Several small T2′ blocks in place of one large one

Example 1: the molecule CH₆SSi (SMILES [SiH3]CS), in STO-3G

The molecule CH₆SSi (SMILES [SiH3]CS). Its nuclei are fixed at these points, in Å:
Si 0.024 0.192 −1.522
C −0.078 −0.852 0.069
S 0.075 0.19 1.563
H4 −1.12 1.109 −1.521
H5 −0.045 −0.726 −2.658
H6 1.277 0.941 −1.501
H7 −1.003 −1.422 0.155
H8 0.751 −1.553 0.143
H9 −0.923 1.025 1.276
We keep 20 electrons in 18 localized RHF/STO-3G orbitals, and freeze 22 core electrons. Filled in Hartree–Fock: 1 = σ(Si–C), 2 = σ(Si–H4), 3 = σ(Si–H5), 4 = σ(Si–H6), 5 = σ(C–S), 6 = σ(C–H7), 7 = σ(C–H8), 8 = sp(S), 9 = p(S), 10 = σ(S–H9). Empty: 11 = σ*(Si–C), 12 = σ*(Si–H4), 13 = σ*(Si–H5), 14 = σ*(Si–H6), 15 = σ*(C–S), 16 = σ*(C–H7), 17 = σ*(C–H8), 18 = σ*(S–H9).

H is the Hamiltonian in these orbitals, defined by its integrals rounded to doubles, and E₀ is its lowest singlet energy, in this finite basis and not the continuum. Energies are in millihartree, measured from the Hartree–Fock energy, rounded to −719.67239 hartree. Hartree–Fock means the solution that our iterations reach, which need not be the lowest. Bounds are proved, rounding errors included, and other numbers are only computed. The bounds are rounded outwards, and the windows between them come from the printed numbers. A solve can stop short of its optimum, usually by under 0.1 millihartree, so two solves of the same program can differ slightly.

A lower bound L comes from a semidefinite program that writes H − L as a sum of squares, plus terms that vanish at this electron number and spin. The P, Q and G conditions supply the squares O†O in which O is a sum of terms a_p a_q (P), of terms a†_p a†_q (Q), or of terms a†_p a_q and a constant (G). The T2′ condition supplies (C + u)†(C + u) + (C + v)(C + v)†, whose three-body parts cancel. Here C is a sum of cubic terms a†_p a_q a_r, and u and v are sums of single annihilators. We use the doublet part of T2′, in which C has spin ½ and is a sum of terms E_pq a_r, where E_pq = a†_p↑ a_q↑ + a†_p↓ a_q↓. The dual program minimizes the energy over one- and two-electron density matrices that give the vanishing terms a zero mean and no allowed square a negative one. No real state need have these relaxed density matrices. A square's mean is a quadratic form in its coefficients, so each condition says that this form's matrix has no negative eigenvalue. To write it, we normal-order the terms with respect to Hartree–Fock, and count distinct products of spin-orbital operators as orthonormal.

An upper bound comes from a trial state, for which we try two or more choices of orbitals and starting point, suggested by a rough solve with T2′, and keep the most promising. Apart from the bound, we compute the state's second-order perturbation correction, from a random sample of its terms if there are too many to sum.

A selected-CI trial state of about 1 million determinants in localized orbitals gives E₀ ≤ −166.1, and second-order perturbation theory would lower its energy by 0.06. P, Q and G give E₀ ≥ −218.4, so the window between the bounds is 52.3 wide.

The whole T2′ matrix has rows for 18³ = 5832 index triples pqr. It gives E₀ ≥ −167.2, a window of 1.1. Diagonalizing a matrix costs the cube of its size, so it can be cheaper to impose positivity on several smaller blocks of it, which may overlap. Each C then holds the triples of one block, with u and v ranging over all orbitals. We count the cost as the sum of the cubes of the blocks' sizes, relative to 5832³. Some blocks are built from these groups of orbitals. A group's change in occupation is the sum of |occupation − Hartree–Fock occupation| over its orbitals.
group | orbitals | change in occupation in the trial state
σ(Si–C) | 1, 11 | 0.057
Si–H bonds | 2–4, 12–14 | 0.156
σ(C–S) | 5, 15 | 0.073
C–H bonds | 6, 7, 16, 17 | 0.093
filled(S) | 8, 9 | 0.012
σ(S–H9) | 10, 18 | 0.058

We first compare some ways to form the blocks. For each block we give its number of triples, and its lowest eigenvalue at the relaxed density matrices of P, Q and G. Eigenvalues are in thousandths. A negative eigenvalue is a violation, and any above −0.05 is shown as 0. In a pattern such as o†oe, the letters say whether p, q and r are occupied (o) or empty (e) in Hartree–Fock, with q and r in either order, and ∗ is any orbital.

(a) One block for each group, holding the triples with q or r in that group.
σ(Si–C): 1224, −26.5; Si–H bonds: 3240, −29.9; σ(C–S): 1224, −17.2; C–H bonds: 2304, −21.2; filled(S): 1224, −2.0; σ(S–H9): 1224, −12.9.
The cost is 0.27, and E₀ ≥ −176.2, a window of 10.1.

(b) One block for each group, holding the triples with at least two indices in that group.
σ(Si–C): 200, −6.4; Si–H bonds: 1512, −23.6; σ(C–S): 200, −3.6; C–H bonds: 736, −13.1; filled(S): 200, −0.7; σ(S–H9): 200, −2.9.
The cost is 0.020, and E₀ ≥ −192.1, a window of 26.0.

(c) One block for each group, holding the triples with both q and r in that group.
σ(Si–C): 72, −3.9; Si–H bonds: 648, −17.5; σ(C–S): 72, −1.9; C–H bonds: 288, −9.3; filled(S): 72, 0; σ(S–H9): 72, −0.9.
The cost is 0.0015, and E₀ ≥ −200.0, a window of 33.9.

(d) One block for each group, holding the triples with one of q and r in that group and the other occupied.
σ(Si–C): 702, −17.1; Si–H bonds: 1998, −21.3; σ(C–S): 702, −12.4; C–H bonds: 1368, −15.0; filled(S): 648, −0.7; σ(S–H9): 702, −8.5.
The cost is 0.060, and E₀ ≥ −186.3, a window of 20.2.

(e) One block for occupied p and one for empty p.
o†∗∗: 3240, −34.0; e†∗∗: 2592, −33.5.
The cost is 0.26, and E₀ ≥ −173.2, a window of 7.1.

Of those with at least four blocks and a cost under 0.2, (d) is the best, so we start from it and merge blocks. Each round tries several pairs, and keeps the merger that gains most. The tables give the merged block's lowest and fifth-lowest eigenvalues, at the relaxed density matrices before the merger. A round's candidates are the mergers that keep the cost under 0.8. If there are more than ten, we find the five lowest eigenvalues for each, and try the seven with the lowest sum and three others at random. We stop once we have 96% of the whole matrix's gain, or when a round has fewer than two candidates.

Round 1, with the blocks B1 = σ(Si–C), B2 = Si–H bonds, B3 = σ(C–S), B4 = C–H bonds, B5 = filled(S) and B6 = σ(S–H9). We try 10 of the 15 candidates.
merger | triples | lowest eigenvalue | fifth
B1+B2 | 2592 | −4.7 | −1.4
B1+B3 | 1368 | −2.9 | −0.8
B1+B4 | 1998 | −2.9 | −1.4
B1+B5 | 1278 | −0.8 | −0.1
B2+B3 | 2592 | −2.0 | −0.9
B2+B4 | 3150 | −2.0 | −1.2
B2+B6 | 2592 | −1.3 | −0.4
B3+B4 | 1998 | −3.0 | −1.3
B3+B6 | 1368 | −2.3 | −0.8
B4+B5 | 1872 | −0.8 | −0.1
Gains (here and below, from the unrounded bounds), largest first: B1+B2 4.0, B1+B4 3.3, B3+B4 3.3, B2+B4 1.9, B1+B3 1.7, B3+B6 1.3, B2+B3 1.2, B4+B5 0.49, B2+B6 0.37, B1+B5 0.24.
With B1+B2 the cost is 0.11, and E₀ ≥ −182.3, a window of 16.2.

Round 2, with the blocks B1 = σ(Si–C) + Si–H bonds, B2 = σ(C–S), B3 = C–H bonds, B4 = filled(S) and B5 = σ(S–H9).
merger | triples | lowest eigenvalue | fifth
B1+B2 | 3150 | −3.1 | −1.1
B1+B3 | 3672 | −3.0 | −1.5
B1+B4 | 2952 | −0.8 | −0.2
B1+B5 | 3150 | −1.7 | −0.6
B2+B3 | 1998 | −3.0 | −1.2
B2+B4 | 1278 | −1.9 | −0.3
B2+B5 | 1368 | −2.2 | −0.8
B3+B4 | 1872 | −0.7 | −0.2
B3+B5 | 1998 | −1.6 | −0.6
B4+B5 | 1278 | −1.7 | −0.3
Gains, largest first: B1+B3 4.6, B2+B3 3.1, B1+B2 2.3, B2+B5 1.3, B4+B5 0.85, B3+B5 0.79, B2+B4 0.77, B1+B5 0.67, B3+B4 0.51, B1+B4 0.41.
With B1+B3 the cost is 0.25, and E₀ ≥ −177.7, a window of 11.6.

Round 3, with the blocks B1 = σ(Si–C) + Si–H bonds + C–H bonds, B2 = σ(C–S), B3 = filled(S) and B4 = σ(S–H9).
merger | triples | lowest eigenvalue | fifth
B1+B2 | 4158 | −3.2 | −1.3
B1+B3 | 3888 | −0.7 | −0.2
B1+B4 | 4158 | −1.9 | −0.8
B2+B3 | 1278 | −1.7 | −0.2
B2+B4 | 1368 | −2.0 | −0.7
B3+B4 | 1278 | −1.7 | −0.3
Gains, largest first: B1+B2 4.1, B1+B4 1.2, B2+B4 1.2, B3+B4 0.80, B1+B3 0.78, B2+B3 0.69.
With B1+B2 the cost is 0.37, and E₀ ≥ −173.6, a window of 7.5.

Round 4, with the blocks B1 = σ(Si–C) + Si–H bonds + σ(C–S) + C–H bonds, B2 = filled(S) and B3 = σ(S–H9).
merger | triples | lowest eigenvalue | fifth
B1+B2 | 4302 | −1.4 | −0.2
B1+B3 | 4608 | −1.8 | −0.8
B2+B3 | 1278 | −1.5 | −0.3
Gains, largest first: B1+B3 1.8, B1+B2 1.3, B2+B3 0.86.
With B1+B3 the cost is 0.49, and E₀ ≥ −171.8, a window of 5.7.

Leaving aside the mergers that we didn't keep, the choices that nothing as cheap beats are, in order of cost, (c), (b), (d), round 1, round 2, (e), round 4 and the whole matrix, whose cost is 1.

Example 2: ethanethiol with its C1–C2 bond stretched to 1.75 Å, in the valence orbitals of 6-31G

The definitions and methods carry over from above, with every symbol now referring to this example.

Ethanethiol (C₂H₆S, SMILES CCS, with its heavy atoms numbered from the left), with its C1–C2 bond stretched from 1.52 to 1.75 Å. Its nuclei are fixed at these points, in Å:
C1 0.069 0.475 −1.743
C2 −0.095 −0.701 −0.457
S 0.072 0.058 1.199
H4 1.022 0.994 −1.663
H5 0.025 −0.025 −2.708
H6 −0.731 1.211 −1.697
H7 0.701 −1.444 −0.498
H8 −1.058 −1.21 −0.496
H9 −0.952 0.9 1.071
We keep 20 electrons in 18 localized RHF/6-31G valence orbitals, freeze 14 core electrons and leave out everything beyond the span of the intrinsic atomic orbitals (built on a minimal ANO-RCC basis). Filled in Hartree–Fock: 1 = σ(C1–C2), 2 = σ(C1–H4), 3 = σ(C1–H5), 4 = σ(C1–H6), 5 = σ(C2–S), 6 = σ(C2–H7), 7 = σ(C2–H8), 8 = sp(S), 9 = p(S), 10 = σ(S–H9). Empty: 11 = σ*(C1–C2), 12 = σ*(C1–H4), 13 = σ*(C1–H5), 14 = σ*(C1–H6), 15 = σ*(C2–S), 16 = σ*(C2–H7), 17 = σ*(C2–H8), 18 = σ*(S–H9).

Energies are in millihartree, measured from the Hartree–Fock energy, rounded to −476.64563 hartree.

A selected-CI trial state of about 1 million determinants in localized orbitals gives E₀ ≤ −176.4, and second-order perturbation theory would lower its energy by 0.06. P, Q and G give E₀ ≥ −228.3, so the window between the bounds is 51.9 wide.

The whole T2′ matrix has rows for 18³ = 5832 index triples pqr. It gives E₀ ≥ −177.6, a window of 1.2. Some blocks are built from these groups of orbitals.
group | orbitals | change in occupation in the trial state
σ(C1–C2) | 1, 11 | 0.086
C1–H bonds | 2–4, 12–14 | 0.135
σ(C2–S) | 5, 15 | 0.069
C2–H bonds | 6, 7, 16, 17 | 0.094
filled(S) | 8, 9 | 0.010
σ(S–H9) | 10, 18 | 0.057

(a) One block for each group, holding the triples with p in that group.
σ(C1–C2): 648, −12.2; C1–H bonds: 1944, −19.6; σ(C2–S): 648, −11.4; C2–H bonds: 1296, −15.3; filled(S): 648, −1.0; σ(S–H9): 648, −4.9.
The cost is 0.053, and E₀ ≥ −196.8, a window of 20.4.

(b) One block for each group, holding the triples with q or r in that group.
σ(C1–C2): 1224, −25.3; C1–H bonds: 3240, −26.7; σ(C2–S): 1224, −17.8; C2–H bonds: 2304, −23.7; filled(S): 1224, −1.9; σ(S–H9): 1224, −12.2.
The cost is 0.27, and E₀ ≥ −186.3, a window of 9.9.

(c) One block for each group, holding the triples with at least two indices in that group.
σ(C1–C2): 200, −5.4; C1–H bonds: 1512, −20.8; σ(C2–S): 200, −3.8; C2–H bonds: 736, −13.9; filled(S): 200, −0.3; σ(S–H9): 200, −3.0.
The cost is 0.020, and E₀ ≥ −201.5, a window of 25.1.

(d) One block for each group, holding the triples with both q and r in that group.
σ(C1–C2): 72, −3.8; C1–H bonds: 648, −13.5; σ(C2–S): 72, −2.2; C2–H bonds: 288, −10.2; filled(S): 72, 0; σ(S–H9): 72, −0.8.
The cost is 0.0015, and E₀ ≥ −209.6, a window of 33.2.

(e) One block for each group, holding the triples with one of q and r in that group and the other occupied.
σ(C1–C2): 702, −16.6; C1–H bonds: 1998, −18.0; σ(C2–S): 702, −12.7; C2–H bonds: 1368, −16.8; filled(S): 648, −0.6; σ(S–H9): 702, −8.4.
The cost is 0.060, and E₀ ≥ −195.8, a window of 19.4.

(f) One block for each number of occupied orbitals among q and r.
∗†oo: 1800, −23.9; ∗†oe: 2880, −11.6; ∗†ee: 1152, −24.7.
The cost is 0.16, and E₀ ≥ −186.7, a window of 10.3.

(g) One block for occupied p and one for empty p.
o†∗∗: 3240, −32.3; e†∗∗: 2592, −31.4.
The cost is 0.26, and E₀ ≥ −183.6, a window of 7.2.

Of those with at least four blocks and a cost under 0.2, (e) is the best, so we start from it and merge blocks.

Round 1, with the blocks B1 = σ(C1–C2), B2 = C1–H bonds, B3 = σ(C2–S), B4 = C2–H bonds, B5 = filled(S) and B6 = σ(S–H9). We try 10 of the 15 candidates.
merger | triples | lowest eigenvalue | fifth
B1+B2 | 2592 | −3.4 | −1.4
B1+B3 | 1368 | −3.0 | −0.9
B1+B4 | 1998 | −3.4 | −1.4
B1+B6 | 1368 | −1.4 | −0.4
B2+B3 | 2592 | −1.9 | −0.7
B2+B4 | 3150 | −1.7 | −1.0
B2+B6 | 2592 | −1.0 | −0.4
B3+B4 | 1998 | −3.0 | −1.4
B3+B6 | 1368 | −2.1 | −0.8
B4+B6 | 1998 | −2.0 | −0.7
Gains (here and below, from the unrounded bounds), largest first: B1+B2 4.1, B1+B4 3.5, B3+B4 3.1, B1+B3 1.7, B2+B4 1.7, B3+B6 1.2, B2+B3 0.98, B4+B6 0.92, B1+B6 0.43, B2+B6 0.32.
With B1+B2 the cost is 0.11, and E₀ ≥ −191.7, a window of 15.3.

Round 2, with the blocks B1 = σ(C1–C2) + C1–H bonds, B2 = σ(C2–S), B3 = C2–H bonds, B4 = filled(S) and B5 = σ(S–H9).
merger | triples | lowest eigenvalue | fifth
B1+B2 | 3150 | −3.2 | −1.0
B1+B3 | 3672 | −3.4 | −1.4
B1+B4 | 2952 | −0.8 | −0.1
B1+B5 | 3150 | −1.5 | −0.5
B2+B3 | 1998 | −2.9 | −1.3
B2+B4 | 1278 | −1.5 | −0.3
B2+B5 | 1368 | −2.0 | −0.8
B3+B4 | 1872 | −0.6 | −0.1
B3+B5 | 1998 | −1.9 | −0.7
B4+B5 | 1278 | −1.3 | −0.3
Gains, largest first: B1+B3 4.4, B2+B3 3.0, B1+B2 2.3, B2+B5 1.2, B3+B5 0.91, B1+B5 0.66, B4+B5 0.63, B2+B4 0.52, B1+B4 0.43, B3+B4 0.43.
With B1+B3 the cost is 0.25, and E₀ ≥ −187.3, a window of 10.9.

Round 3, with the blocks B1 = σ(C1–C2) + C1–H bonds + C2–H bonds, B2 = σ(C2–S), B3 = filled(S) and B4 = σ(S–H9).
merger | triples | lowest eigenvalue | fifth
B1+B2 | 4158 | −3.6 | −1.3
B1+B3 | 3888 | −0.7 | −0.1
B1+B4 | 4158 | −2.0 | −0.7
B2+B3 | 1278 | −1.2 | −0.2
B2+B4 | 1368 | −1.8 | −0.7
B3+B4 | 1278 | −1.3 | −0.3
Gains, largest first: B1+B2 4.1, B1+B4 1.3, B2+B4 1.1, B1+B3 0.76, B3+B4 0.63, B2+B3 0.47.
With B1+B2 the cost is 0.37, and E₀ ≥ −183.1, a window of 6.7.

Round 4, with the blocks B1 = σ(C1–C2) + C1–H bonds + σ(C2–S) + C2–H bonds, B2 = filled(S) and B3 = σ(S–H9).
merger | triples | lowest eigenvalue | fifth
B1+B2 | 4302 | −1.1 | −0.2
B1+B3 | 4608 | −1.9 | −0.8
B2+B3 | 1278 | −1.2 | −0.3
Gains, largest first: B1+B3 1.7, B1+B2 1.1, B2+B3 0.66.
With B1+B3 the cost is 0.49, and E₀ ≥ −181.5, a window of 5.1.

Leaving aside the mergers that we didn't keep, the choices that nothing as cheap beats are, in order of cost, (d), (c), (a), (e), round 1, (f), (g), round 3, round 4 and the whole matrix, whose cost is 1.

Example 3: hydrogen sulfide, in cc-pVDZ

The definitions and methods carry over from above, with every symbol now referring to this example.

Hydrogen sulfide (H₂S, SMILES S). Its nuclei are fixed at these points, in Å:
S 0 0 0.102
H2 0 −0.957 −0.817
H3 0 0.957 −0.817
We keep 8 electrons in 23 localized RHF/cc-pVDZ orbitals, and freeze 10 core electrons. Filled in Hartree–Fock: 1 = sp(S), 2 = px(S), 3 = σ(S–H2), 4 = σ(S–H3). Empty: 5 = σ*(S–H2), 6 = σ*(S–H3). Outer (empty, and beyond the valence shells): 7–15 = s, px, py, pz, dxy, dyz, dz², dxz, dx²−y² on S; 16–19 = s, px, py, pz on H2; 20–23 = s, px, py, pz on H3.

Energies are in millihartree, measured from the Hartree–Fock energy, rounded to −398.69439 hartree.

A selected-CI trial state of about 1 million determinants in natural orbitals gives E₀ ≤ −170.7, and second-order perturbation theory would lower its energy by 0.03. P, Q and G give E₀ ≥ −209.7, so the window between the bounds is 39.0 wide.

The whole T2′ matrix has rows for 23³ = 12167 index triples pqr. It gives E₀ ≥ −171.8, a window of 1.1. We count the cost as the sum of the cubes of the blocks' sizes, relative to 12167³. Some blocks are built from these groups of orbitals.
group | orbitals | change in occupation in the trial state
sp(S) | 1 | 0.042
px(S) | 2 | 0.045
S–H bonds | 3–6 | 0.149
outer(S) | 7–15 | 0.085
outer(H) | 16–23 | 0.020

(a) One block for each group, holding the triples with p in that group.
sp(S): 529, −2.1; px(S): 529, −0.8; S–H bonds: 2116, −9.8; outer(S): 4761, −3.4; outer(H): 4232, −0.4.
The cost is 0.11, and E₀ ≥ −201.0, a window of 30.3.

(b) One block for each group, holding the triples with q or r in that group.
sp(S): 1035, −3.5; px(S): 1035, −3.6; S–H bonds: 3864, −12.4; outer(S): 7659, −13.6; outer(H): 6992, −0.7.
The cost is 0.47, and E₀ ≥ −187.1, a window of 16.4.

(c) One block for each group, holding the triples with any index in that group.
sp(S): 1519, −12.1; px(S): 1519, −4.3; S–H bonds: 5308, −17.6; outer(S): 9423, −14.7; outer(H): 8792, −1.9.
The cost is 0.93, and E₀ ≥ −180.6, a window of 9.9.

(d) One block for each group, holding the triples with at least two indices in that group.
sp(S): 67, 0; px(S): 67, 0; S–H bonds: 976, −6.0; outer(S): 4131, −3.2; outer(H): 3392, −0.1.
The cost is 0.061, and E₀ ≥ −206.0, a window of 35.3.

(e) One block for each group, holding the triples with p and at least one of q and r in that group.
sp(S): 45, 0; px(S): 45, 0; S–H bonds: 672, −4.0; outer(S): 2997, −2.1; outer(H): 2432, −0.1.
The cost is 0.023, and E₀ ≥ −208.4, a window of 37.7.

(f) One block for each pattern of occupied and empty orbitals.
o†oo: 64, −0.6; o†oe: 608, −3.7; o†ee: 1444, −14.7; e†oo: 304, −6.5; e†oe: 2888, −5.9; e†ee: 6859, −2.7.
The cost is 0.19, and E₀ ≥ −190.9, a window of 20.2.

Of those with at least four blocks and a cost under 0.2, (f) is the best, so we start from it and merge blocks.

Round 1, with the blocks B1 = o†oo, B2 = o†oe, B3 = o†ee, B4 = e†oo, B5 = e†oe and B6 = e†ee. We try 10 of the 15 candidates.
merger | triples | lowest eigenvalue | fifth
B1+B2 | 672 | −2.2 | 0
B1+B3 | 1508 | −5.8 | −2.2
B1+B4 | 368 | −1.8 | −0.9
B1+B5 | 2952 | −2.4 | −1.3
B2+B3 | 2052 | −5.6 | 0
B2+B5 | 3496 | −3.0 | −0.8
B3+B4 | 1748 | −0.2 | 0
B3+B5 | 4332 | −3.5 | −1.1
B3+B6 | 8303 | −3.1 | 0
B4+B5 | 3192 | −3.1 | −2.1
Gains (here and below, from the unrounded bounds), largest first: B4+B5 6.0, B3+B5 6.0, B3+B6 3.1, B2+B3 2.7, B1+B3 2.1, B2+B5 2.1, B1+B4 1.9, B1+B5 0.58, B3+B4 0.32, B1+B2 0.00.
With B4+B5 the cost is 0.20, and E₀ ≥ −184.9, a window of 14.2.

Round 2, with the blocks B1 = o†oo, B2 = o†oe, B3 = o†ee, B4 = e†oo + e†oe and B5 = e†ee.
merger | triples | lowest eigenvalue | fifth
B1+B2 | 672 | −3.2 | 0
B1+B3 | 1508 | −5.1 | −1.5
B1+B4 | 3256 | −3.6 | −2.4
B1+B5 | 6923 | −0.2 | 0
B2+B3 | 2052 | −6.0 | 0
B2+B4 | 3800 | −3.4 | −1.6
B2+B5 | 7467 | −1.6 | −0.6
B3+B4 | 4636 | −3.8 | −1.3
B3+B5 | 8303 | −0.6 | 0
B4+B5 | 10051 | −3.7 | −1.4
Gains, largest first: B1+B4 5.8, B3+B4 5.4, B2+B4 4.0, B2+B3 3.5, B4+B5 3.0, B1+B3 1.8, B2+B5 0.57, B3+B5 0.56, B1+B2 0.08, B1+B5 0.02.
With B1+B4 the cost is 0.20, and E₀ ≥ −179.2, a window of 8.5.

Round 3, with the blocks B1 = o†oo + e†oo + e†oe, B2 = o†oe, B3 = o†ee and B4 = e†ee.
merger | triples | lowest eigenvalue | fifth
B1+B2 | 3864 | −2.1 | −0.6
B1+B3 | 4700 | −5.9 | −2.7
B1+B4 | 10115 | −3.5 | −1.3
B2+B3 | 2052 | −1.3 | 0
B2+B4 | 7467 | −1.0 | −0.5
B3+B4 | 8303 | −0.5 | 0
Gains, largest first: B1+B3 4.4, B1+B2 2.7, B1+B4 2.6, B2+B3 0.56, B2+B4 0.49, B3+B4 0.37.
With B1+B3 the cost is 0.24, and E₀ ≥ −174.8, a window of 4.1.

Round 4, with the blocks B1 = o†oo + o†ee + e†oo + e†oe, B2 = o†oe and B3 = e†ee.
merger | triples | lowest eigenvalue | fifth
B1+B2 | 5308 | −1.5 | −0.2
B2+B3 | 7467 | −0.2 | −0.1
Gains, largest first: B1+B2 1.4, B2+B3 0.01.
With B1+B2 the cost is 0.26, and E₀ ≥ −173.4, a window of 2.7.

Leaving aside the mergers that we didn't keep, the choices that nothing as cheap beats are, in order of cost, (e), (d), (a), (f), round 2, round 3, round 4 and the whole matrix, whose cost is 1.